Ternary alloy on the tetragonal hyperhoneycomb net: how to share the energy among clusters

The infinite tetragonal hyperhoneycomb net has sites (0,1,−1), (0,0,0), (0,0,2), (1,0,3), repeated with periods (2,0,0), (0,2,0) and (1,1,6), with metric R² = 3x² + 3y² + z². Each site holds an atom X, Y or Z. An X or Y has the energy −μ, and a pair of them has V, labelled by its symmetry class and species. Z has no energy.

class | R² | example | pairs per site
1 | 4 | (0,1,−1) to (0,0,0), Δz = ±1 | 1
1′ | 4 | (0,0,0) to (0,0,2), Δz = ±2 | 1/2

Bound the ground-state energy per site, E₀, for (V₁_XX, V₁_YY, V₁_XY, V₁′_XX, V₁′_YY, V₁′_XY, μ_X, μ_Y) = (6, 2, 5, −3, 4, 4, 10, 9), (6, 1, 6, 4, −3, −7, 7, 1) and (10, 6, −1, 10, −2, 6, 6, 10).

With θ and P the fractions of sites and of ordered pairs that hold those species, the energy per site is E = V₁_XX P₁_XX + V₁_YY P₁_YY + 2V₁_XY P₁_XY + (1/2)V₁′_XX P₁′_XX + (1/2)V₁′_YY P₁′_YY + V₁′_XY P₁′_XY − μ_X θ_X − μ_Y θ_Y. If a cluster's energy ε averages to E over its symmetry images, then E₀ ≥ min ε. Equal shares divide each coefficient by the number of such terms in the cluster. Optimized shares, from a linear program, move weight between terms that are congruent under the lattice's symmetries. Consistent marginals also allow differences of congruent products that are not in H, which average to zero too. Every bound is checked exactly on all states. The clusters need not be nested, and a site's letter also stands for its value.

sites | cluster | terms in θ_X, θ_Y, P₁_XX, P₁_YY, P₁_XY, P₁′_XX, P₁′_YY, P₁′_XY | states up to symmetry
4 | a (0,1,−3), b (0,1,−1), c (0,0,0), d (0,0,2) | 4, 4, 1, 1, 2, 2, 2, 4 | 45
5 | a (0,−1,−1), b (0,1,−1), c (0,0,0), d (0,0,2), e (1,0,3) | 5, 5, 3, 3, 6, 1, 1, 2 | 162

For (6, 2, 5, −3, 4, 4, 10, 9), take species Y where z ≡ 0, 8 mod 9; species X for 3, 5; otherwise species Z (12-site cell). Its moments (θ_X, θ_Y, P₁_XX, P₁_YY, P₁_XY, P₁′_XX, P₁′_YY, P₁′_XY) are (1/3, 1/3, 0, 1/3, 0, 1/3, 0, 0), so E₀ ≤ −37/6. The table gives a lowest state of each cluster under equal shares, and its lower bounds. Gaps, in brackets, are relative to the ordering energy (a uniformly random configuration’s energy minus this one’s), −23/6 + 37/6 = 7/3. Consistent marginals gain nothing over optimized shares on these clusters.

sites | lowest state | equal | optimized
4 | XZXX | −33/4 (89%) | −37/6
5 | XXZYY | −104/15 (33%) | −37/6

So E₀ = −37/6. On 4 sites equal shares pick XZXX, which, averaged over the cluster's symmetries, gives ⟨bˣ⟩ = 1/2 but ⟨aˣ⟩ = 1 (aˣ is 1 if a holds X, and otherwise 0), although these are congruent.

For (6, 1, 6, 4, −3, −7, 7, 1), take species Y where z ≡ 0, 8 mod 9; species X for 2, 6; otherwise species Z (12-site cell). Its moments are (1/3, 1/3, 0, 1/3, 0, 0, 0, 1/3), so E₀ ≤ −14/3. Gaps, in brackets, are relative to the ordering energy, −23/18 + 14/3 = 61/18. Consistent marginals gain nothing over optimized shares on these clusters.

sites | lowest state | equal | optimized
4 | XYYX | −13/2 (54%) | −14/3
5 | ZZXYZ | −51/10 (13%) | −14/3

So E₀ = −14/3.

For (10, 6, −1, 10, −2, 6, 6, 10), take species X where 2x + z ≡ 0 mod 4; species Z for 2; otherwise species Y (4-site cell). Its moments are (1/4, 1/2, 0, 0, 1/4, 0, 1/2, 0), so E₀ ≤ −15/2. Gaps, in brackets, are relative to the ordering energy, −8/3 + 15/2 = 29/6. Consistent marginals gain nothing over optimized shares on these clusters.

sites | lowest state | equal | optimized
4 | YXYY | −9 (31%) | −15/2
5 | XXYYX | −48/5 (43%) | −15/2

So E₀ = −15/2. On 4 sites equal shares pick YXYY, which gives ⟨aˣbʸ⟩ = 0 but ⟨aʸbˣ⟩ = 1/2.

The linear programs took 0.06 s on 4 sites and 0.07 s on 5 sites.